Closed walks for free fermions on a graph of six sites and six bonds

Each site has one fermion mode, and the number of particles is free. Enclose the lowest eigenvalue E₀ of
  (a) H = (−c₁†c₂ − c₂†c₃ − c₂†c₄ − c₂†c₅ − 2c₄†c₆ − 2c₅†c₆ + h.c.) + c₁†c₁ + c₂†c₂ + c₃†c₃ + c₄†c₄ + c₅†c₅ − c₆†c₆
  (b) H = (−c₁†c₂ − c₂†c₃ − c₂†c₄ − c₂†c₅ + c₄†c₆ + c₅†c₆ + h.c.)
  (c) H = (−c₁†c₂ − c₂†c₃ − 2c₂†c₄ − 2c₂†c₅ − c₄†c₆ − c₅†c₆ + h.c.) + c₆†c₆

Bounds, including intermediate ones, are rounded outwards (lower ones down, upper ones up). Percentages come from the rounded numbers as printed.

(a) Let T be the one-particle matrix. Filling its negative levels gives E₀ = (tr T − S)/2, with S = tr |T|. S is bounded through the traces of powers of T, which are sums over closed walks. Here tr T = 4. Applied to each site's unit vector, T, T² and T³ give
  site 1 (and 3, in another order): (1, −1, 0, 0, 0, 0), (2, −2, 1, 1, 1, 0), (4, −7, 3, 3, 3, −4)
  site 2: (−1, 1, −1, −1, −1, 0), (−2, 5, −2, −2, −2, 4), (−7, 13, −7, −15, −15, 4)
  site 4 (and 5): (0, −1, 0, 1, 0, −2), (1, −2, 1, 6, 5, 0), (3, −15, 3, 8, 7, −22)
  site 6: (0, 0, 0, −2, −2, −1), (0, 4, 0, 0, 0, 9), (−4, 4, −4, −22, −22, −9)
Their squared norms add up to tr T² = 2·2 + 5 + 2·6 + 9 = 30, tr T⁴ = 2·11 + 57 + 2·67 + 97 = 310 and tr T⁶ = 2·108 + 733 + 2·840 + 1097 = 3726. By Hölder's inequality, √((tr T²)³/tr T⁴) ≤ S ≤ √(n tr T²) for n sites. That is √(30³/310) ≤ S ≤ √(6·30), or 9.3325 ≤ S ≤ 13.4165.

By the rows' sums of absolute values, every level has a size x between 0 and 5. Sum over the levels a polynomial that is nonnegative there, and whose only odd power is x:
  (x − 2)²(5 − x)(x + 9) = −x⁴ + 57x² − 196x + 180, so S ≤ (−310 + 57·30 + 180·6)/196 = 620/49 ≤ 12.6531
  (x² − 5x + 5)²(x² + 10x + 30) = x⁶ − 35x⁴ + 575x² − 1250x + 750, so S ≤ (3726 − 35·310 + 575·30 + 750·6)/1250 = 11.7008
  x(x − 3)²(5 − x)(11x² + 121x + 384) = −11x⁶ + 518x⁴ − 9531x² + 17280x, so S ≥ (11·3726 − 518·310 + 9531·30)/17280 = 2599/270 ≥ 9.6259
Finally, E₀ = (4 − S)/2.

Hence −3.8504 ≤ E₀ ≤ −2.8129, a gap of 22% of the upper bound's depth below the spectrum's mean (at 2). Numerically (uncertified) E₀ ≈ −3.6659, so the upper bound has 82% of the slack.

(b) Here tr T = 0. Applied to each site's unit vector, T, T² and T³ give
  site 1 (and 3): (0, −1, 0, 0, 0, 0), (1, 0, 1, 1, 1, 0), (0, −4, 0, 0, 0, 2)
  site 2: (−1, 0, −1, −1, −1, 0), (0, 4, 0, 0, 0, −2), (−4, 0, −4, −6, −6, 0)
  site 4 (and 5): (0, −1, 0, 0, 0, 1), (1, 0, 1, 2, 2, 0), (0, −6, 0, 0, 0, 4)
  site 6: (0, 0, 0, 1, 1, 0), (0, −2, 0, 0, 0, 2), (2, 0, 2, 4, 4, 0)
So tr T² = 2 + 4 + 2·2 + 2 = 12, tr T⁴ = 2·4 + 20 + 2·10 + 8 = 56 and tr T⁶ = 2·20 + 104 + 2·52 + 40 = 288. By Hölder's inequality, √(12³/56) ≤ S ≤ √(6·12), or 5.5549 ≤ S ≤ 8.4853.

Now x ≤ 4:
  (2x − 3)²(4 − x)(x + 7) = −4x⁴ + 139x² − 363x + 252, so S ≤ (−4·56 + 139·12 + 252·6)/363 = 2956/363 ≤ 8.1433
  (2x² − 6x + 3)²(2x² + 12x + 21) = 8x⁶ − 108x⁴ + 594x² − 648x + 189, so S ≤ (8·288 − 108·56 + 594·12 + 189·6)/648 = 251/36 ≤ 6.9723
  x(x − 2)²(4 − x)(x² + 8x + 18) = −x⁶ + 26x⁴ − 232x² + 288x, so S ≥ (288 − 26·56 + 232·12)/288 = 101/18 ≥ 5.6111
Finally, E₀ = −S/2.

Hence −3.4862 ≤ E₀ ≤ −2.8055, a gap of 24% of the upper bound's depth below the spectrum's mean (at 0). Numerically E₀ ≈ −3.1623, so the upper bound has 52% of the slack.

(c) Here tr T = 1. Applied to each site's unit vector, T, T² and T³ give
  site 1 (and 3): (0, −1, 0, 0, 0, 0), (1, 0, 1, 2, 2, 0), (0, −10, 0, 0, 0, −4)
  site 2: (−1, 0, −1, −2, −2, 0), (0, 10, 0, 0, 0, 4), (−10, 0, −10, −24, −24, 4)
  site 4 (and 5): (0, −2, 0, 0, 0, −1), (2, 0, 2, 5, 5, −1), (0, −24, 0, 1, 1, −11)
  site 6: (0, 0, 0, −1, −1, 1), (0, 4, 0, −1, −1, 3), (−4, 4, −4, −11, −11, 5)
So tr T² = 2 + 10 + 2·5 + 3 = 25, tr T⁴ = 2·10 + 116 + 2·59 + 27 = 281 and tr T⁶ = 2·116 + 1368 + 2·699 + 315 = 3313. By Hölder's inequality, √(25³/281) ≤ S ≤ √(6·25), or 7.4568 ≤ S ≤ 12.2475.

Now x ≤ 6:
  (x − 2)²(6 − x)(x + 10) = −x⁴ + 72x² − 256x + 240, so S ≤ (−281 + 72·25 + 240·6)/256 = 2959/256 ≤ 11.5586
  (x² − 4x + 2)²(x² + 8x + 18) = x⁶ − 26x⁴ + 236x² − 256x + 72, so S ≤ (3313 − 26·281 + 236·25 + 72·6)/256 = 2339/256 ≤ 9.1368
Finally, E₀ = (1 − S)/2.

Hence −4.0684 ≤ E₀ ≤ −3.2284, a gap of 23% of the upper bound's depth below the spectrum's mean (at 1/2). Numerically E₀ ≈ −3.6540, so the upper bound has 51% of the slack.